Density-matrix conditions for borepin in the Pariser–Parr–Pople model

The molecule is C₆H₇B, with the SMILES B1C=CC=CC=C1. Its seven heavy atoms, numbered in that order, have one π orbital each, and the seven bonds are 1–2–…–7 and 1–7. The Hamiltonian is H = −t Σ hᵢⱼ + Σ εᵢnᵢ + U Σ nᵢ↑nᵢ↓ + Σ Vᵢⱼ(nᵢ − zᵢ)(nⱼ − zⱼ), where hᵢⱼ = Σσ (c†ᵢσ cⱼσ + h.c.) hops along a bond. Here t = 2.4 eV and U = 11.13 eV. The site energy εᵢ is 9 eV on boron 1, and 0 elsewhere. The core charge zᵢ is 0 on atom 1, and 1 elsewhere. The geometry is idealized as flat, with bonds of 1.4 Å and regular rings. The last sum has each pair of atoms once. At r Å apart, Vᵢⱼ is the Mataga–Nishimoto form U/(1 + Ur/14.4) rounded to 0.01 eV, which at the shortest distances gives 5.35 eV at 1.40 Å, 3.77 eV at 2.523 Å and 3.24 eV at 3.15 Å.

We bound E₀, the lowest energy of this finite lattice model with six π electrons and any spin, by minimizing ⟨H⟩ under conditions that every two-electron density matrix obeys. The dual solutions are verified in interval arithmetic.

Bounds are rounded outwards (lower ones down, upper ones up). Gaps, gains and their percentages come from the printed numbers.

The Hückel levels are −4.437, −2.993, −1.677, 1.068, 2.514, 4.325 and 10.199 eV, so six free electrons close a shell below a gap of 2.745 eV. The best determinant found, which breaks spin symmetry with |n↑ − n↓| up to 0.39, gives E₀ ≤ −11.085 eV and a Lanczos vector of spin 0 over 1225 determinants gives E₀ ≤ −12.657 eV, a correlation energy of 1.572 eV.

Averaged over spin rotations and the symmetry (2↔7, 3↔6, 4↔5), the one- and two-electron density matrices have 353 distinct entries, which fix ⟨H⟩ and are tied by ⟨Σnᵢ⟩ = 6 and ⟨c†c(Σnᵢ − 6)⟩ = 0. Condition D asks for ⟨A†A⟩ ≥ 0 for every combination A of products cc, which gives blocks of 28 singlet and 21 triplet pairs. Alone, it lets all 15 electron pairs take the ground state of two electrons with the one-body terms divided by 5, after the products of charges are expanded. That energy is at least −6.3404 eV for a singlet and −6.2762 eV for a triplet, so E₀ ≥ 61.8 + 15×(−6.3404) = −33.3060 eV. This puts 3.74 electrons in one orbital.

Q does the same for c†c†, and G for c†c less a constant, with 49 charge and 49 spin operators. T1 and T2 ask for ⟨A†A + AA†⟩ ≥ 0 with A made of ccc or of c†cc, in which three-electron terms cancel; T2 has 343 spin-½ and 147 spin-3/2 operators. Symmetry splits the blocks further.

conditions | largest block | seconds | E₀ ≥ | gap/correlation energy
DQ | 16 | 0.2 | −15.364 | 172%
DG | 25 | 0.5 | −12.992 | 21%
DQG | 25 | 0.5 | −12.913 | 16%
DQG + T1 | 56 | 1.4 | −12.738 | 5.2%
DQG + T2 terms within a bond | 25 | 0.6 | −12.913 | 16%
DQG + T2 terms on any two atoms | 67 | 1 | −12.828 | 11%
DQG + T1 + T2 | 172 | 10 | −12.689 | 2.0%

The optima found violate the missing conditions by these lowest eigenvalues, for A with a unit vector of coefficients over distinct products of spin orbitals.

optimum | Q (singlet, triplet) | G (charge, spin) | T1 (spin ½, 3/2) | T2 (spin ½, 3/2)
D | −1.8, −1.8 | −5.1, −7.5 | −2.0, −2.0 | −7.5, −7.5
DQ | imposed | −2.0, −0.33 | −0.50, −0.50 | −2.0, −0.33
DG | −0.055, ≥ 0 | imposed | −0.057, −0.018 | −0.069, −0.029
DQG | imposed | imposed | −0.018, −0.016 | −0.029, −0.023
DQG + T1 | imposed | imposed | imposed | −0.0033, −0.0028

A most violated T2 operator at the DQG optimum has 3%, 44% and 53% of its weight on one, two and three atoms. Of the 0.224 eV that T1 and T2 gain together, T1 alone brings 78% and T2 within bonds 0%. Taking one block out of DQG lowers its unrounded bound (in eV) by 1.826 for G's charge block, 0.411 for G's spin block, 0.274 for D's singlets, 0.079 for Q's singlets and 0.046 for D's triplets, and by under 0.001 for Q's triplets. Some of the uncertified optimal moments compare with the symmetry-averaged trial state's as follows.

moment | DQ | DQG | all five | trial state
⟨n₁⟩ | 0.295 | 0.449 | 0.431 | 0.429
⟨n₂⟩ | 0.861 | 0.888 | 0.892 | 0.893
⟨n₃⟩ | 0.991 | 0.934 | 0.934 | 0.934
⟨n₄⟩ | 1.000 | 0.954 | 0.958 | 0.958
⟨n₁↑n₁↓⟩ | 0.000 | 0.021 | 0.025 | 0.026
⟨n₂↑n₂↓⟩ | 0.000 | 0.109 | 0.117 | 0.119
⟨n₃↑n₃↓⟩ | 0.000 | 0.126 | 0.135 | 0.137
⟨n₄↑n₄↓⟩ | 0.000 | 0.131 | 0.142 | 0.144
⟨h₁₂⟩ | 0.625 | 0.962 | 0.955 | 0.954
⟨h₂₃⟩ | 0.070 | 1.293 | 1.324 | 1.333
⟨h₃₄⟩ | 0.003 | 1.101 | 1.091 | 1.089
⟨h₄₅⟩ | −0.0004 | 1.260 | 1.289 | 1.298
⟨S₁·S₂⟩ | 0.00008 | −0.122 | −0.111 | −0.109
⟨S₂·S₃⟩ | 0.0005 | −0.303 | −0.301 | −0.303
⟨S₃·S₄⟩ | 0.0002 | −0.233 | −0.210 | −0.206
⟨S₄·S₅⟩ | 0.000 | −0.303 | −0.297 | −0.297
natural occupation 2 | 1.000 | 1.879 | 1.889 | 1.894
natural occupation 3 | 1.000 | 1.844 | 1.857 | 1.865
natural occupation 4 | 1.000 | 0.148 | 0.141 | 0.136
natural occupation 5 | 1.000 | 0.108 | 0.100 | 0.095

As the electron number N varies, the first three rungs give these lower bounds.

N | best determinant | trial spin | E₀ ≤ | DQ | DG | DQG | last gap/correlation energy
4 | −7.970 | 0 | −8.673 | −10.138 | −8.988 | −8.916 | 35%
5 | −12.138 | 1/2 | −13.241 | −15.293 | −13.753 | −13.611 | 34%
6 | −11.085 | 0 | −12.657 | −15.364 | −12.992 | −12.913 | 16%
7 | −2.665 | 1/2 | −4.084 | −9.481 | −5.037 | −4.737 | 46%
8 | 10.652 | 1 | 9.775 | 6.246 | 8.421 | 9.059 | 82%